Which orbitals give the best lower bound from a few operators: the out-of-plane π electrons of the molecule NC=C=C=O

The molecule C₃H₃NO (SMILES NC=C=C=O, with its heavy atoms numbered from the left). Bond lengths in Å: C2–C3 1.33; C3–C4 1.26; C4–O 1.18. We keep 6 electrons in 5 localized RHF/6-31G* orbitals, and freeze the other 30. Filled in the mean field: 1 = π(C4–O), 2 = p(N), 3 = π(C2–C3–C4). Empty: 4 = π*(C2–C3), 5 = π*(C3–C4–O).

Let a_p and b_p remove an up and a down electron from orbital p, and E_pq = a_p†a_q + b_p†b_q. Then H = Σ h_pq E_pq + ½ Σ (pq|rs) (E_pq E_rs − δ_qr E_ps) is defined by these rounded integrals, with h_pq = h_qp and (pq|rs) = (qp|rs) = (rs|pq). Any others are set to zero. That can drop small repulsion integrals, apart from their mean field, which we add to h. With that and the rounding, this H is only a model of the active space. Energies are in millihartree.
h11 = −1895, h22 = −1830, h33 = −1814, h44 = −1478, h55 = −1469, h12 = 23, h13 = −65, h14 = 3, h15 = 10, h23 = −60, h24 = −6, h25 = −8, h34 = 14, h35 = 18, h45 = −105
(11|11) = 635, (11|22) = 136, (11|33) = 237, (11|44) = 184, (11|55) = 479, (22|22) = 587, (22|33) = 249, (22|44) = 365, (22|55) = 171, (33|33) = 443, (33|44) = 405, (33|55) = 344, (44|44) = 492, (44|55) = 256, (55|55) = 530
(12|12) = 2, (13|13) = 12, (14|14) = 10, (15|15) = 118, (23|23) = 12, (24|24) = 64, (25|25) = 7, (34|34) = 99, (35|35) = 60, (45|45) = 17
(11|12) = 11, (11|13) = 25, (11|14) = 50, (11|15) = 118, (11|23) = −16, (11|24) = 18, (11|25) = 30, (11|34) = −36, (11|35) = −66, (11|45) = 19, (22|12) = 4, (22|13) = −15, (22|14) = −25, (22|15) = −20, (22|23) = 18, (22|24) = −99, (22|25) = −37, (22|34) = 55, (22|35) = 25, (22|45) = 12, (33|12) = −9, (33|13) = −8, (33|14) = −11, (33|15) = −56, (33|23) = −6, (33|24) = 52, (33|34) = −42, (33|35) = 47, (33|45) = −39, (44|12) = −9, (44|13) = −27, (44|14) = −31, (44|15) = −36, (44|23) = 25, (44|24) = 41, (44|25) = −12, (44|34) = 52, (44|35) = 60, (44|45) = −18, (55|12) = −3, (55|13) = 38, (55|14) = 25, (55|15) = −22, (55|23) = −26, (55|24) = 28, (55|25) = 29, (55|34) = −68, (55|35) = −66, (55|45) = −9
(12|14) = 3, (12|15) = 11, (12|24) = −6, (12|34) = −2, (13|14) = 4, (13|15) = −15, (13|23) = −6, (13|24) = −4, (13|25) = 5, (13|34) = −12, (13|35) = −24, (13|45) = 2, (14|15) = 19, (14|23) = −6, (14|24) = −3, (14|25) = 3, (14|34) = −18, (14|35) = −7, (15|23) = 5, (15|24) = −5, (15|34) = 11, (15|35) = 9, (15|45) = 15, (23|24) = 7, (23|25) = −2, (23|34) = 31, (23|35) = 5, (23|45) = 6, (24|25) = 12, (24|34) = 5, (24|35) = 9, (24|45) = −9, (25|34) = −3, (25|35) = −13, (25|45) = 2, (34|35) = −4, (34|45) = 27, (35|45) = −19

E₀ is the lowest energy of this finite-basis H for 6 electrons with total spin 0. ⟨H⟩ is linear in the moments γ_pq = ⟨E_pq⟩ and Γ(pq|rs) = ⟨E_pq E_rs⟩ − δ_qr γ_ps, the spin-free one- and two-electron reduced density matrices (RDMs). As H is real, we can take the state to be real, with γ_pq = γ_qp and Γ(pq|rs) = Γ(rs|pq) = Γ(qp|sr). Minimizing ⟨H⟩ over all values of the moments that meet a chosen set of necessary conditions is a semidefinite program, and gives a lower bound (the variational 2-RDM method, or bootstrap).

Our operators are the excitations E_pq, the triplet excitations M_pq = √6 b_p†a_q, the singlet pairs S_pq = b_q a_p + b_p a_q, the triplet pairs T_pq = √6 a_q a_p, the hole pairs S† and T†, and c_p = √2 a_p and c†. The square roots only clear fractions. Averaging a state over all directions of its spin leaves γ and Γ unchanged, so we always do so, for trial states too. Then γ and Γ determine the averages of our operators' products. Normal ordering gives
⟨E_pq†E_rs⟩ = δ_pr γ_qs + Γ(qp|rs)
⟨M_pq†M_rs⟩ = 3δ_pr γ_qs − Γ(qp|rs) − 2Γ(qs|rp)
⟨S_pq†S_rs⟩ = Γ(pr|qs) + Γ(ps|qr)
For holes, add 2δ_pq w_rs + 2δ_rs w_pq − δ_ps w_rq − δ_rq w_ps to each Γ(pq|rs), where w = δ − γ.

The N-representability conditions that we impose are:
- Sum rules, two for the number of electrons and one for the total spin: Σ γ_pp = 6, Σ_r Γ(pq|rr) = 5γ_pq and Σ_r Γ(pr|rq) = −γ_pq.
- Box bounds: 0 ≤ γ_pp ≤ 2, 0 ≤ Γ(pp|qq) ≤ 4, and any other γ is within ±1 and Γ within ±2.
- ⟨A†A⟩ ≥ 0 for each single operator A above.
- The square O†O has ⟨O†O⟩ ≥ 0 for every real combination O of the operators in a chosen basis, so that their moment matrix ⟨A†B⟩ is positive semidefinite. It has a block for each type of operator, and the constant 1 counts as type E. Complete blocks give the P (S, T), Q (S†, T†) and G (E, M) conditions.

This H is small enough to diagonalize, so we do that first. To make a trial state, we take the main kets of the exact lowest state, and optimize and round their amplitudes. This trial state, which we don't normalize, gives an upper bound. In its kets, pq creates the singlet pair a_p†b_q† + a_q†b_p†, and pp creates a_p†b_p†.
ψ = 200|11 22 33⟩ − 25|11 22 44⟩ − 22|22 33 55⟩ − 11|11 33 44⟩ − 9|11 22 55⟩ − 7|13 22 44⟩ − 7|22 33 45⟩ + 6|11 22 34⟩ − 6|15 22 33⟩ − 5|14 22 33⟩ + 4|14 22 35⟩ − 3|11 22 45⟩ − 3|11 23 55⟩ − 3|11 33 45⟩ − 3|22 33 44⟩ + 3|22 44 55⟩ + 2|11 25 34⟩ − |11 33 55⟩ − |14 25 33⟩ + |15 22 44⟩ − |22 34 55⟩ − |22 35 44⟩
Its energy is U ≈ −7013.466, and its correlation energy, counted from its first ket, is 36. The orbitals hold 1.96, 1.99, 1.96, 0.05 and 0.04 electrons. By the gap we mean U minus the lower bound, and by a gain or loss a rise or fall of the lower bound. We also solve with complete blocks beforehand, and use that bound and E₀ to judge our progress and decide when to stop.

We start with these operators in the basis:
Complete blocks: T, T†
The bound is then −15799.

A complete block is the same condition in any orbitals, but a few operators are not, and nor are the box bounds. We add up to 27 operators in these orbitals, and then start again in delocalized orbitals that span the same space. To set that budget, we made a first run in each set of orbitals, not shown here. Each could go past 15 operators while its gap was still large, but had to stop once it had 27 or more. They added 30 and 27 respectively, and both were cut off with their gaps still large. We took the smallest number, but at least 15. At each step we look for single operators or small groups that would rule out the current minimizer, and shortlist them, mainly by cheap estimates that use ψ. We try each candidate by solving again, and keep the one that raises the bound most per operator. Those that we show or work through are picked afterwards: the winner, and a sample that favours large gains and violations. Choices are made before rounding, and ties or very near ties are broken arbitrarily. Gains, losses and computed bounds follow from the rounded gaps, so a very small gain or loss shows as zero. Moments, matrix entries, weights and other diagnostics are each rounded from unrounded values, so they can disagree in the last digits, or show as zero when small. Numbers are computed in floating point unless they are called proved. Proved bounds are rounded outwards, and the windows between them come from the printed numbers, as do percentages. By the minimizer we mean the optimal moments, taken near their analytic centre if they aren't unique.

Step 1. The gap is 8786. We try 22 candidates, and show 6.
The off-diagonal moments that lower the minimizer's energy most, relative to ψ, are Γ(11|15) = −2 (−0.06 in ψ; coefficient 236 in ⟨H⟩, counting every term with this moment), Γ(22|24) = 2 (0.00 in ψ; coefficient −198 in ⟨H⟩) and Γ(34|55) = 2 (0.00 in ψ; coefficient −136 in ⟨H⟩).
Gains from some candidates: M11 and M15 → 563; M14, M15 and M34 → 389; M14, M25 and M34 → 172; M23 and M24 → 373; S11 and S15 → 485; S11† and S15† → 565.
A larger group can help where its members can't. So when progress is slow, we may also add many of a block's operators at once, and repeatedly drop those that the certificate needs least. Of the groups along the way that are small enough for one step (never over 14) and keep over 15% of the gain that the pruning starts with, we take the one that gains most per operator. Blocks that are hardly violated or lack fewer than four operators are left out. A dash means that the operators added gain too little to be worth pruning, or that pruning left no such group.
block | lowest eigenvalue if complete | missing operators | gain from all | group left by pruning | its gain | per operator
E | −23 | 26 | 8730 | 1, E11, E15, E32, E33, E34, E35, E42, E43, E44, E45, E55 | 5506 | 459
M | −38 | 25 | 8260 | M11, M14, M15, M24, M25, M33, M34, M35, M44, M55 | 5191 | 519
S | −22 | 15 | 8153 | S11, S13, S14, S15, S22, S23, S24, S33, S34, S35, S44, S45, S55 | 7002 | 539
S† | −22 | 15 | 8581 | S11†, S13†, S14†, S15†, S22†, S23†, S24†, S25†, S33†, S34†, S35†, S44†, S45†, S55† | 8399 | 600
We keep S11†, S13†, S14†, S15†, S22†, S23†, S24†, S25†, S33†, S34†, S35†, S44†, S45† and S55†.

The dual solution is a certificate: it writes ⟨H⟩ as the bound plus nonnegative terms, such as weighted squares. A term's slack is its value in ψ, so the slacks add up to the gap and show where the bound, or ψ, falls short. In a tight certificate, an operator's square can therefore have a large weight only if the operator nearly annihilates ψ. A certificate's split into squares isn't unique, so squares that we quote in different places can come from different splits. In tables, O combines the new operators, and perhaps some already in the basis, so that its square has a negative average at the minimizer.

Step 2. The gap is 387. We try 22 candidates, and show 10.
Terms with most slack, taking at most one from each block: the square of S35† − 0.75 S45† − 0.64 S34† − 0.53 S15† + … with weight 68 has 104; 20(2 − Γ(14|23)) has 40; 20(2 + Γ(15|23)) has 40.
Off the diagonal, the energy is lowered most by Γ(11|12) = −2 (0.00 in ψ; coefficient 22 in ⟨H⟩), Γ(35|55) = 0.33 (0.00 in ψ; coefficient −132 in ⟨H⟩) and Γ(35|44) = −0.36 (0.00 in ψ; coefficient 120 in ⟨H⟩).
add | O | ⟨O†O⟩ | in ψ | gain
E23, E24, E31 | E31 − 0.7 E23 − 0.7 E24 | −5.3 | 0.05 | 61
E23, E25, E31 | E31 − 0.7 E23 + 0.7 E25 | −5.4 | 0.05 | 61
E24, E31 | E24 − E31 | −3.7 | 0.05 | 38
E25, E31 | E25 + E31 | −3.7 | 0.05 | 37
M11, M21 | M11 − M21 | −12 | <0.1 | 28
M14, M15, M32 | M32 + 0.7 M14 − 0.7 M15 | −16 | 0.1 | 79
M23, M31 | M23 + M31 | −11 | 0.1 | 23
M25, M31 | M25 − M31 | −11 | 0.1 | 39
S12, S35 | S35 + 0.8 S12 | −5.0 | 1.3 | 34
S12† | S12† + 0.7 S11† + 0.7 S35† | −11 | 0.1 | 182
We keep S12†, which puts a singlet pair into π(C4–O) and p(N). Since S12† puts an electron into the nearly full p(N), it nearly annihilates ψ, and its square averages to about 0 there. The new certificate has S12† in the square of S12† + 0.12 S13† + 0.1 S15† + 0.09 S11† + …, with weight 119.

If a square averages to −v at the minimizer, forcing it up to zero should raise the bound by about kv²/2, where k is its stiffness. A new operator often gains more than that, since it allows other squares too. One extra solve gives the stiffness of every square: 1/k = gᵀ(∇²Φ)⁻¹g, where g is the gradient of that average with respect to the independent moments, and Φ = −μ Σ log det is the interior-point solver's barrier, summed over the blocks and scalar inequalities, at the central path's point with μ = gap/200. These estimates can be a poor guide, so we leave them out at steps where box bounds account for much of the gap.

Step 3. The gap is 204.6. We try 22 candidates, and show 9.
Off the diagonal, the energy is lowered most by Γ(35|55) = 0.33 (0.00 in ψ; coefficient −132 in ⟨H⟩), Γ(35|44) = −0.35 (0.00 in ψ; coefficient 120 in ⟨H⟩), Γ(11|15) = −0.21 (−0.06 in ψ; coefficient 236 in ⟨H⟩) and Γ(34|55) = 0.25 (0.00 in ψ; coefficient −136 in ⟨H⟩).
add | lowest eigenvector of the enlarged matrix | eigenvalue −v | eigenvector's square in ψ | k | kv²/2 | gain
E15, E45, E54 | 0.7 E45 + 0.7 E54 + 0.3 E15 | −1.6 | 0.06 | 16 | 20 | 25.0
E44, E45, E54 | 0.7 E45 + 0.6 E54 − 0.4 E44 | −1.9 | 0.05 | 16 | 29 | 24.7
M14, M55 | 0.8 M14 − 0.6 M55 | −0.63 | 0.024 | 83 | 16 | 19.0
M35, M44 | 0.8 M35 − 0.5 M44 | −0.55 | 0.017 | 80 | 12 | 17.0
M44, M54 | 0.7 M54 + 0.7 M44 | −1.2 | 0.06 | 7.4 | 5.3 | 4.5
M45, M54 | 0.7 M45 − 0.7 M54 | −4.5 | 0.16 | 2.6 | 26 | 19.7
M45, M55 | 0.7 M45 − 0.7 M55 | −1.5 | 0.09 | 5.9 | 6.6 | 5.2
S35, S55 | 0.8 S55 − 0.7 S35 | −0.59 | 0.047 | 150 | 26 | 42.6
S44, S55 | 0.7 S44 + 0.7 S55 | −3.2 | 0.10 | 5.4 | 28 | 20.0
We keep S35 and S55. Since S55 takes an electron from the nearly empty π*(C3–C4–O), it nearly annihilates ψ, and its square averages to only 0.057 there. The new certificate has S55 in the square of S55 − 0.67 S35, with weight 88.

Step 4. The gap is 162.0. We try 22 candidates, and show 9.
Terms with most slack: the square of S35† − 0.53 S45† − 0.48 S15† + 0.37 S44† + … with weight 64 has 73.
(a) The minimizer has Γ(45|45) = −1.59 (0.01 in ψ; coefficient 17 in ⟨H⟩), γ44 = 0.19, γ55 = 0.21, Γ(44|55) = 0.11 and Γ(45|54) = −0.03. For O = M45 − M54,
⟨O†O⟩ = [3γ55 − 2Γ(44|55) − Γ(45|54)] + [3γ44 − 2Γ(44|55) − Γ(45|54)] + 6Γ(45|45) = 0.44 + 0.38 − 9.54 = −8.72, against 0.31 in ψ.
Adding M45 and M54 would give the enlarged matrix the lowest eigenvalue −4.4, whose eigenvector's square has stiffness 2.9, which suggests a gain of 28. They gain 13.6.
(b) The minimizer has Γ(25|45) = −0.110 (0.00 in ψ; coefficient 4 in ⟨H⟩), Γ(35|55) = 0.09 (0.00 in ψ; coefficient −132 in ⟨H⟩), Γ(22|44) = 0.35, Γ(23|45) = 0.06, Γ(24|42) = −0.16, Γ(25|43) = 0.00, Γ(33|55) = 0.27, Γ(35|53) = −0.01 and Γ(55|55) = 0.06. For O = S55 + 0.7 S24 − 0.5 S35,
⟨O†O⟩ = 2Γ(55|55) + 0.49[Γ(22|44) + Γ(24|42)] + 0.25[Γ(33|55) + Γ(35|53)] + 2.8Γ(25|45) − 2Γ(35|55) − 0.7[Γ(23|45) + Γ(25|43)] = 0.12 + 0.09 + 0.07 − 0.31 − 0.18 − 0.04 = −0.25, against 0.091 in ψ.
Adding S24 would give eigenvalue −0.14 and stiffness 140, so we expect 1.4. It gains 2.7.
(c) The minimizer has Γ(45|55) = −0.38 (0.01 in ψ; coefficient −18 in ⟨H⟩). For O = S45 + S55,
⟨O†O⟩ = [Γ(44|55) + Γ(45|54)] + 2Γ(55|55) + 4Γ(45|55) = 0.08 + 0.12 − 1.52 = −1.32, against 0.10 in ψ.
Adding S45 would give eigenvalue −0.89 and stiffness 19, so we expect 7.5. It gains 18.3.
Gains from other candidates: E44, E45 and E54 → 13.6; E45 and E54 → 10.8; M35 and M54 → 11.6; M54 and M55 → 2.2; S14 → 8.9; S44 → 17.7.
We keep S45, which takes a singlet pair from π*(C2–C3) and π*(C3–C4–O). The new certificate has S45 in the square of S45 − 0.96 S35 + 0.12 S55, with weight 36, and its cross terms with S45 supply −68 of the coefficient −136 of Γ(34|55) in ⟨H⟩.

Steps 5 to 13, showing only what we keep:
step | gap | add | O | ⟨O†O⟩ | in ψ | gain
5 | 143.7 | S34 | S34 − S55 | −0.74 | 0.085 | 39.6
6 | 104.1 | S15 | S15 + 0.8 S45 | −0.60 | 0.021 | 21.2
7 | 82.9 | S44 | S44 + S55 | −1.8 | 0.20 | 18.2
8 | 64.7 | S25 | S55 + 0.8 S25 | −0.38 | 0.079 | 10.6
9 | 54.1 | S33 | S44 + 0.6 S55 + 0.3 S33 | −0.25 | 0.14 | 10.0
10 | 44.1 | S11 | S55 + 0.6 S15 + 0.3 S11 | −0.18 | 0.13 | 9.7
11 | 34.4 | S14 | S14 + S55 | −0.73 | 0.12 | 4.3
12 | 30.1 | S22 | S44 + 0.15 S33 + 0.1 S22 | −0.026 | 0.024 | 2.2
13 | 27.91 | S23 | S55 + 0.5 S44 + 0.2 S11 − 0.2 S23 + 0.16 S33 | −0.028 | 0.10 | 1.57

With 27 operators added, the bound is −7039.81 and the gap is 26.34.

The sum-of-squares certificate for the conditions that we chose, rounded to rational numbers and verified in exact arithmetic, proves E₀ ≥ −7039.82. These are some of its main squares:
weight | operator | slack
76 | S35 − 0.58 S55 − 0.49 S15 − 0.43 S34 + … | 1.9
59 | S44 + 0.63 S34 − 0.26 S14 + 0.14 S55 + … | 1.4
43 | S55 − 0.78 S34 + 0.46 S25 − 0.43 S15 + … | 1.5

With the trial state, we have proved −7039.82 ≤ E₀ ≤ −7013.46, a window of 26.36, or 73% of ψ's correlation energy. Our earlier diagonalization gave E₀ ≈ −7013.94, so the lower bound is off by 25.88 and the upper by 0.48.

Now take delocalized orbitals. In terms of the first set of orbitals χ, they are:
1 = p(N) + p(C2) + p(C3) + p(C4) + p(O) ≈ 0.78χ1 + 0.28χ2 + 0.56χ3
2 = p(N) + p(C2) − p(O) ≈ −0.49χ1 + 0.83χ2 + 0.27χ3
3 = p(N) − p(C2) − p(C3) + p(O) ≈ 0.39χ1 + 0.49χ2 − 0.78χ3
4 = p(N) − p(C2) + p(C4) − p(O) ≈ −0.79χ4 − 0.61χ5
5 = p(C2) − p(C3) + p(C4) − p(O) ≈ 0.61χ4 − 0.79χ5
The integrals are rounded afresh, so E₀ may change a little:
h11 = −1932, h22 = −1873, h33 = −1735, h44 = −1576, h55 = −1371, h12 = 10, h13 = 8, h14 = −16, h15 = −6, h23 = 10, h24 = 6, h25 = 4, h34 = 19, h35 = 5, h45 = −23
(11|11) = 420, (11|22) = 264, (11|33) = 298, (11|44) = 323, (11|55) = 361, (22|22) = 402, (22|33) = 305, (22|44) = 319, (22|55) = 270, (33|33) = 353, (33|44) = 320, (33|55) = 356, (44|44) = 374, (44|55) = 362, (55|55) = 436
(12|12) = 113, (13|13) = 76, (14|14) = 66, (15|15) = 56, (23|23) = 82, (24|24) = 63, (25|25) = 28, (34|34) = 74, (35|35) = 69, (45|45) = 123
(11|12) = −105, (11|13) = 43, (11|14) = −17, (11|15) = −10, (11|23) = −57, (11|24) = 19, (11|25) = 8, (11|34) = −72, (11|35) = −21, (11|45) = 92, (22|12) = 66, (22|13) = 25, (22|14) = −6, (22|15) = −5, (22|23) = 70, (22|24) = 29, (22|25) = −2, (22|34) = 61, (22|35) = −27, (22|45) = −50, (33|12) = 19, (33|13) = −36, (33|14) = 10, (33|15) = −19, (33|23) = −7, (33|24) = −3, (33|25) = −11, (33|34) = −2, (33|35) = 46, (33|45) = −24, (44|12) = 6, (44|13) = −17, (44|14) = −6, (44|15) = 22, (44|23) = −17, (44|24) = −35, (44|25) = 14, (44|34) = 13, (44|35) = −11, (44|45) = −17, (55|12) = −30, (55|13) = −48, (55|14) = 28, (55|15) = 16, (55|23) = −47, (55|24) = −34, (55|25) = −12, (55|34) = −42, (55|35) = 45, (55|45) = 29
(12|13) = −42, (12|14) = 19, (12|15) = 11, (12|23) = 65, (12|24) = −16, (12|25) = −10, (12|34) = 78, (12|35) = 20, (12|45) = −97, (13|14) = −35, (13|15) = −22, (13|23) = 9, (13|24) = 47, (13|25) = 14, (13|34) = −9, (13|35) = −54, (13|45) = 37, (14|15) = 36, (14|23) = 30, (14|24) = −2, (14|25) = −39, (14|34) = −6, (14|35) = 23, (14|45) = 22, (15|23) = 11, (15|24) = −31, (15|25) = −12, (15|34) = 11, (15|35) = −14, (15|45) = 12, (23|24) = 32, (23|25) = −23, (23|34) = 47, (23|35) = −14, (23|45) = −29, (24|25) = −13, (24|34) = −12, (24|35) = −16, (24|45) = 31, (25|34) = 4, (25|35) = −18, (25|45) = −16, (34|35) = −11, (34|45) = −77, (35|45) = −24

As before, we first diagonalize H, solve with complete blocks, and make a trial state:
ψ = 200|11 22 33⟩ − 23|11 22 44⟩ − 13|11 33 44⟩ − 12|22 33 44⟩ − 11|11 22 55⟩ − 8|22 33 55⟩ + 7|11 22 34⟩ − 7|12 33 45⟩ − 7|22 33 45⟩ − 6|11 24 33⟩ + 5|11 22 45⟩ − 5|11 23 44⟩ + 4|11 24 35⟩ − 3|11 23 55⟩ − 3|11 33 55⟩ + 3|13 22 45⟩ − 3|13 22 55⟩ + 3|14 22 33⟩ − 3|14 22 35⟩ + 3|15 22 33⟩ − 2|11 22 35⟩ + 2|11 23 45⟩ + 2|11 33 45⟩ − 2|12 33 55⟩ + 2|22 44 55⟩ − |12 34 55⟩ − |15 24 33⟩ − |22 34 55⟩
Its energy is U ≈ −7015.337, and its correlation energy, counted from its first ket, is 36. The orbitals hold 1.98, 1.98, 1.96, 0.06 and 0.02 electrons.

With the same starting basis, the bound is −23019.

Step 1. The gap is 16004. We try 24 candidates, and show 4.
Slack in each block or other part of the certificate, leaving out any that rounds to zero: box bounds 15949, single operators 22, T 9, T† 24.
Terms with most slack: 218(2 − Γ(11|12)) has 436; 198(2 + Γ(22|23)) has 398; 182(2 − Γ(12|54)) has 362.
Gains from some candidates: M11 and M45 → 578; M12, M24, M25 and M55 → 827; M15, M24, M25 and M35 → 1359; S11†, S12†, S14† and S23† → 1636.
We again try pruning whole blocks.
block | lowest eigenvalue if complete | missing operators | gain from all | group left by pruning | its gain | per operator
E | −25 | 26 | 15943 | 1, E11, E12, E15, E31, E32, E42, E43, E45, E54, E55 | 8764 | 797
M | −40 | 25 | 15072 | M12, M14, M15, M21, M22, M23, M24, M25, M31, M33, M35, M43, M44, M55 | 11398 | 814
S | −24 | 15 | 14774 | S11, S12, S13, S14, S15, S22, S23, S24, S25, S33, S34, S35, S44, S45 | 13774 | 984
S† | −25 | 15 | 15537 | S12†, S13†, S14†, S15†, S22†, S23†, S24†, S25†, S34†, S35†, S45† | 11309 | 1028
We keep S12†, S13†, S14†, S15†, S22†, S23†, S24†, S25†, S34†, S35† and S45†.

Step 2. The gap is 4695. We try 22 candidates, and show 9.
Terms with most slack: 154(2 − Γ(34|54)) has 308; 123(2 + Γ(45|45)) has 248; 113(2 + Γ(12|12)) has 227.
(a) The minimizer has Γ(45|45) = −2 (0.02 in ψ; coefficient 123 in ⟨H⟩), γ44 = 1.03, γ55 = 0.04, Γ(44|55) = 0.05 and Γ(45|54) = 0.01. For O = M45 − 0.8 M54,
⟨O†O⟩ = [3γ55 − 2Γ(44|55) − Γ(45|54)] + 0.64[3γ44 − 2Γ(44|55) − Γ(45|54)] + 4.8Γ(45|45) = 0.01 + 1.91 − 9.60 = −7.68, against 0.23 in ψ.
Adding M45 and M54 would constrain Γ(45|45), whose box-bound term has slack 248. They gain 207.
(b) The minimizer has Γ(34|54) = 2 (0.00 in ψ; coefficient −154 in ⟨H⟩) and Γ(34|43) = −0.17. For O = E45 − 0.8 E34,
⟨O†O⟩ = [γ55 + Γ(45|54)] + 0.64[γ44 + Γ(34|43)] − 1.6Γ(34|54) = 0.05 + 0.55 − 3.20 = −2.60, against 0.05 in ψ.
Adding E34 and E45 would constrain Γ(34|54), whose box-bound term has slack 308. They gain 234.
(c) The minimizer has Γ(11|13) = −2 (0.00 in ψ; coefficient 86 in ⟨H⟩) and Γ(11|14) = 1.90 (0.03 in ψ; coefficient −34 in ⟨H⟩). For A = S11†, B = S13† and C = S14†,
⟨A†A⟩ = 4 − 4γ11 + 2Γ(11|11) = 0
⟨A†B⟩ = −2γ13 + 2Γ(11|13) = −4.78, ⟨B†B⟩ = 2 − γ11 − γ33 + Γ(11|33) + Γ(13|31) = 0.03
⟨A†C⟩ = −2γ14 + 2Γ(11|14) = 4.93, ⟨B†C⟩ = −γ34 + Γ(11|34) + Γ(13|41) = 0.13, ⟨C†C⟩ = 2 − γ11 − γ44 + Γ(11|44) + Γ(14|41) = 0.66
So O = A + 0.7B − 0.7C has ⟨O†O⟩ = −13, against less than 0.1 in ψ.
Adding S11† would constrain Γ(12|12), Γ(12|13), Γ(13|14), Γ(14|15) and 4 more, whose box-bound terms have slack 227 + 168 + 140 + 139 + 316 = 990. It gains 1429.
Gains from other candidates: M14 and M45 → 87; M23 and M34 → 184; M34 and M45 → 307; S35 and S44 → 303; S44 and S55 → 242; S44† → 879.
We keep S11†. The new certificate has S11† in the square of S11† − 0.58 S12† + 0.4 S13† + 0.29 S22† + …, with weight 99, and its cross terms with S11† supply all of the coefficient 113 of Γ(12|12) in ⟨H⟩.

Step 3. The gap is 3266. We try 22 candidates, and show 9.
Terms with most slack: 154(2 − Γ(34|54)) has 308; 123(2 + Γ(45|45)) has 248.
Off the diagonal, the energy is lowered most by Γ(34|54) = 2 (0.00 in ψ; coefficient −154 in ⟨H⟩), Γ(45|45) = −2 (0.02 in ψ; coefficient 123 in ⟨H⟩), Γ(13|53) = 2 (0.00 in ψ; coefficient −108 in ⟨H⟩) and Γ(23|43) = −2 (−0.01 in ψ; coefficient 94 in ⟨H⟩).
add | O | ⟨O†O⟩ | in ψ | gain
E13, E35 | E13 − E35 | −3.9 | 0.04 | 213
E34, E45 | E45 − 0.9 E34 | −3.0 | 0.06 | 262
M13, M34 | M13 + M34 | −12 | 0.1 | 36
M13, M35 | M13 + M35 | −12 | 0.1 | 214
M23, M35 | M23 + M35 | −12 | 0.1 | 55
M33, M35 | M35 − 0.9 M33 | −11 | <0.1 | 5
M34, M45 | M34 + M45 | −12 | 0.1 | 305
S33† | S33† − 0.7 S25† + 0.7 S35† | −12 | 0.1 | 935
S44† | S44† + 0.9 S34† − 0.8 S35† | −13 | 3.6 | 912
We keep S33†.

Step 4. The gap is 2331. We try 22 candidates, and show 8.
Terms with most slack: 154(2 − Γ(34|54)) has 308; 123(2 + Γ(45|45)) has 248; 92(2 + Γ(45|55)) has 184.
Off the diagonal, the energy is lowered most by Γ(34|54) = 2 (0.00 in ψ; coefficient −154 in ⟨H⟩), Γ(45|45) = −2 (0.02 in ψ; coefficient 123 in ⟨H⟩) and Γ(11|34) = 1.49 (0.11 in ψ; coefficient −144 in ⟨H⟩).
add | O | ⟨O†O⟩ | in ψ | gain
E34, E45 | E45 − 0.8 E34 | −2.7 | 0.05 | 254
E34, E45, E54 | E45 + 0.8 E54 − 0.7 E34 | −6.1 | 0.11 | 531
M14, M45, M54 | M45 − 0.7 M14 − 0.7 M54 | −16 | 0.2 | 312
M15, M54 | M15 − 0.9 M54 | −10 | 0.1 | 48
M34, M45 | M34 + M45 | −12 | 0.1 | 302
S35, S44 | S35 − S44 | −7.9 | 0.09 | 302
S44† | S44† − 0.7 S13† + 0.7 S22† − 0.7 S23† | −14 | 3.4 | 1080
S55† | S55† − 0.8 S34† + 0.7 S11† + 0.7 S45† | −14 | 4.5 | 812
We keep S44†.

Step 5. The gap is 1251. We try 22 candidates, and show 9.
Terms with most slack: 123(2 + Γ(45|45)) has 248; the square of S45† − 0.93 S34† − 0.56 S44† + 0.34 S14† + … with weight 59 has 161; 69(2 + Γ(35|35)) has 131.
(a) The minimizer has Γ(45|45) = −2 (0.02 in ψ; coefficient 123 in ⟨H⟩), Γ(44|44) = 0.14 and Γ(55|55) = 0.00. For O = S44 + S55,
⟨O†O⟩ = 2Γ(44|44) + 2Γ(55|55) + 4Γ(45|45) = 0.28 + 0.00 − 8.00 = −7.72, against 0.19 in ψ.
Adding S44 and S55 would constrain Γ(45|45), whose box-bound term has slack 248. They gain 241.
(b) The minimizer has Γ(25|45) = 2 (0.00 in ψ; coefficient −32 in ⟨H⟩), Γ(22|44) = 0.37, Γ(24|42) = −0.15 and Γ(24|44) = −0.03. For O = S55 − 0.7 S24 + 0.7 S44,
⟨O†O⟩ = 2Γ(55|55) + 0.49[Γ(22|44) + Γ(24|42)] + 0.98Γ(44|44) − 2.8Γ(25|45) + 2.8Γ(45|45) − 1.96Γ(24|44) = 0.00 + 0.11 + 0.14 − 5.60 − 5.60 + 0.06 = −10.89, against 0.1 in ψ.
Adding S24, S44 and S55 would constrain Γ(45|45) and Γ(25|45), whose box-bound terms have slack 248 + 64 = 312. They gain 304.
(c) The minimizer has Γ(25|45) = 2 (0.00 in ψ; coefficient −32 in ⟨H⟩) and Γ(15|15) = −2 (−0.08 in ψ; coefficient 56 in ⟨H⟩). For A = S55†, B = S11† and C = S24†,
⟨A†A⟩ = 4 − 4γ55 + 2Γ(55|55) = 3.31
⟨A†B⟩ = 2Γ(15|15) = −4, ⟨B†B⟩ = 4 − 4γ11 + 2Γ(11|11) = 0.05
⟨A†C⟩ = 2Γ(25|45) = 4, ⟨B†C⟩ = 2Γ(12|14) = 0.05, ⟨C†C⟩ = 2 − γ22 − γ44 + Γ(22|44) + Γ(24|42) = 0.06
So O = A + 0.9B − 0.9C has ⟨O†O⟩ = −11, against 3.7 in ψ.
Adding S55† would constrain Γ(45|45), Γ(35|35), Γ(15|15), Γ(35|45) and 6 more, whose box-bound terms have slack 248 + 131 + 108 + 96 + 341 = 924. It gains 784.
Gains from other candidates: E45 and E54 → 220; M15 and M51 → 105; M15 and M54 → 48; M25, M53 and M54 → 138; M25 and M54 → 62; M45 and M54 → 222.
We keep S55†.

Step 6. The gap is 467. We try 22 candidates, and show 10.
Slack by part: box bounds 1, single operators 7, S† 430, T 2, T† 27.
Off the diagonal, the energy is lowered most by Γ(45|45) = −1.83 (0.02 in ψ; coefficient 123 in ⟨H⟩), Γ(22|34) = −0.62 (0.12 in ψ; coefficient 122 in ⟨H⟩) and Γ(45|55) = −1.32 (0.00 in ψ; coefficient 58 in ⟨H⟩).
add | eigenvector | −v | in ψ | k | kv²/2 | gain
E34, E45, E55 | 0.7 E45 + 0.7 E55 − 0.3 E34 | −1.4 | 0.03 | 290 | 284 | 147
E44, E54, E55 | 0.7 E54 + 0.5 E55 − 0.5 E44 | −1.8 | 0.06 | 160 | 259 | 88
E45, E54 | 0.7 E45 + 0.7 E54 | −1.8 | 0.07 | 340 | 551 | 206
E45, E54, E55 | 0.6 E54 + 0.6 E45 + 0.5 E55 | −3.0 | 0.06 | 120 | 540 | 290
E45, E55 | 0.7 E45 + 0.7 E55 | −1.2 | 0.03 | 260 | 187 | 89
M44, M45 | 0.7 M44 + 0.7 M45 | −3.7 | 0.04 | 36 | 246 | 87
M44, M54, M55 | 0.7 M54 + 0.5 M44 − 0.5 M55 | −5.1 | 0.12 | 18 | 234 | 82
M45, M54 | 0.7 M45 − 0.7 M54 | −5.2 | 0.15 | 44 | 595 | 202
M53, M54, M55 | 0.7 M54 − 0.7 M55 + 0.2 M53 | −3.9 | 0.39 | 30 | 228 | 89
S44, S55 | 0.7 S55 + 0.7 S44 | −3.6 | 0.09 | 140 | 907 | 214
We keep S44 and S55.

Steps 7 to 16, showing only what we keep:
step | gap | add | O | ⟨O†O⟩ | in ψ | gain
7 | 252.7 | S45 | S45 + S55 | −3.6 | 0.04 | 76.6
8 | 176.1 | S35 | S35 − 0.8 S44 | −1.0 | 0.07 | 61.7
9 | 114.4 | S34 | S45 − 0.8 S34 | −0.40 | 0.035 | 20.8
10 | 93.6 | S25 | S25 + 0.8 S44 | −0.47 | 0.076 | 19.7
11 | 73.9 | S14 | S14 + S55 | −0.51 | 0.072 | 15.0
12 | 58.9 | S33 | S55 + 0.8 S44 + 0.3 S33 | −0.45 | 0.15 | 12.8
13 | 46.1 | S11 | S55 + 0.9 S44 + 0.2 S11 + 0.2 S33 | −0.11 | 0.090 | 3.9
14 | 42.2 | S12 | S45 + 0.4 S55 − 0.2 S12 + 0.1 S11 | −0.022 | 0.045 | 3.8
15 | 38.4 | S22 | S44 + S55 + 0.3 S33 + 0.2 S22 + 0.1 S11 | −0.12 | 0.15 | 3.9
16 | 34.5 | S15 | S15 + 0.8 S44 | −0.33 | 0.062 | 2.9

With 27 operators added, the bound is −7046.9 and the gap is 31.6.

The sum-of-squares certificate for the conditions that we chose, rounded to rational numbers and verified in exact arithmetic, proves E₀ ≥ −7047.0. These are some of its main squares:
weight | operator | slack
172 | S12† + 0.33 S23† + 0.33 S22† − 0.32 S13† + … | 1.6
86 | S35 − 0.57 S25 − 0.5 S44 + 0.33 S14 + … | 1.4
49 | S55 + 0.77 S44 + 0.23 S33 − 0.21 S25 + … | 3.6

With the trial state, we have proved −7047.0 ≤ E₀ ≤ −7015.3, a window of 31.7, or 88% of ψ's correlation energy. Our earlier diagonalization gave E₀ ≈ −7015.9, so the lower bound is off by 31.1 and the upper by 0.6.

Each set of orbitals has its own trial state, and complete blocks would leave them gaps of 3.44 and 3.55. So to compare them, we give how far each gap is above that:
operators added, at most | localized orbitals | delocalized orbitals
0 | 8783 | 16000
5 | 8783 | 16000
11 | 8783 | 4691
16 | 201.2 | 463
22 | 50.7 | 55.3
27 | 22.90 | 28.0